The first electron miniband of a CdTe/CdMgTe superlattice with four layers in 8.7 nm

At zero in-plane momentum, an electron's envelope u(z) has H = −(d/dz) p (d/dz) + V, with p = (38.1/m) meV nm² for a relative mass m. These model layers repeat without end:

layer | material | d (nm) | V (meV) | m
1 | Cd0.7Mg0.3Te | 2 | 360 | 0.12
2 | CdTe | 2.5 | 0 | 0.1
3 | Cd0.7Mg0.3Te | 1.2 | 360 | 0.12
4 | CdTe | 3 | 0 | 0.1

Enclose miniband 1 for all Bloch vectors, in meV.

All bounds are rounded outwards (lower ones down, upper ones up). Widths, gaps and percentages come from the printed bounds.

A free (Neumann) cut lets u jump, so it can only lower the levels. A hard (Dirichlet) one forces u = 0, and can only raise them. Neither leaves any dependence on the Bloch vector. Cutting all four interfaces leaves boxes with levels V + p(jπ/d)², from j = 0 if free and j = 1 if hard. Here p ≈ 317.5, 381, 317.5, 381 and pπ²/d² ≈ 783, 602, 2176, 418. Rounded outwards, the free levels start 0, 0 and the hard ones 418, 602.

Cutting through the middles of layers 1 and 3 leaves two wells.

between layers | lowest free levels ≥ | lowest hard levels ≤
1 and 3 | 111.5 | 233.1
3 and 1 | 94.1, 387.3 | 184.3, 737.8

Sorted, these put miniband 1 in [94.1, 184.3] and miniband 2 above 111.5, which doesn't separate them.

Each level is certified by a count. A layer's solution with end values u and w gives ⟨H − E⟩ = a(u² + w²) − 2buw, where q = √(|E − V|/p), a = pq cot qd and b = pq/sin qd (hyperbolic if E < V). Adding these forms gives an exact Schur complement, a cyclic matrix in which neighbouring interfaces couple by −b (the last by +b if u is antiperiodic). So the levels below E number Σ ⌊qd/π⌋, over layers with E > V, plus that matrix's negative pivots (Wittrick–Williams).

By Floquet theory the bottom of miniband 1 is the first periodic level. At E = 101.2, with p and q unrounded in the later columns:

layer | E − V | q | qd | a | b
1 | −258.8 | 0.9028 | 1.806 | 302.569 | 96.846
2 | 101.2 | 0.5154 | 1.288 | 56.963 | 204.455
3 | −258.8 | 0.9028 | 1.083 | 360.813 | 219.128
4 | 101.2 | 0.5154 | 1.546 | 4.842 | 196.420

From the interface before layer 1, the diagonal is 307.411, 359.532, 417.776, 365.655 and the corner entry −196.420. These rounded entries have pivots 307, 329, 291, 0.30, of the same signs as the exact ones, so the count is 0 + 0 = 0 and the bottom is above 101.2.

The top of miniband 1 is the first antiperiodic level. At E = 123.6:

layer | E − V | q | qd | a | b
1 | −236.4 | 0.8629 | 1.726 | 291.902 | 100.745
2 | 123.6 | 0.5696 | 1.424 | 32.103 | 219.368
3 | −236.4 | 0.8629 | 1.035 | 353.008 | 222.615
4 | 123.6 | 0.5696 | 1.709 | −30.119 | 219.086

From the interface before layer 1, the diagonal is 261.783, 324.005, 385.111, 322.889 and the corner entry 219.086. These rounded entries have pivots 262, 285, 216, −0.41, of the same signs as the exact ones, so the count is 0 + 1 = 1 and the top is below 123.6.

Bisecting on the same count gives the levels for each choice of cut:

cut at | bottom ≥ | top ≤ | excess over the last row's width | time
every interface | 0 | 418 | 1774% | –
every barrier | 94.1 | 184.3 | 304% | 0.1 s
middle of layer 1 only | 100.8 | 125.0 | 8.5% | 57 ms on average
middle of layer 2 only | 99.1 | 130.4 | 40% | –
middle of layer 3 only | 99.2 | 152.2 | 138% | –
middle of layer 4 only | 99.2 | 154.0 | 146% | –
no cut | 101.23 | 123.54 | – | 42 ms

The free cut in layer 3 loses about 2.0 at the bottom. Adding γu² just after it and subtracting γu² just before it changes nothing in the uncut crystal, but makes the bound 100.67 at γ = 17, 101.23 at γ = 35 and 98.58 at γ = 70 meV nm. These γ are chosen from the uncut crystal's edge state, as about half, once and twice its p(du/dz)/u ≈ 34.9 there.

With no cut, the bottom is also at most 101.24 and the top at least 123.53, so the width lies in [22.29, 22.31]. Miniband 2 starts in [161.98, 161.99], so the gap above lies in [38.44, 38.46].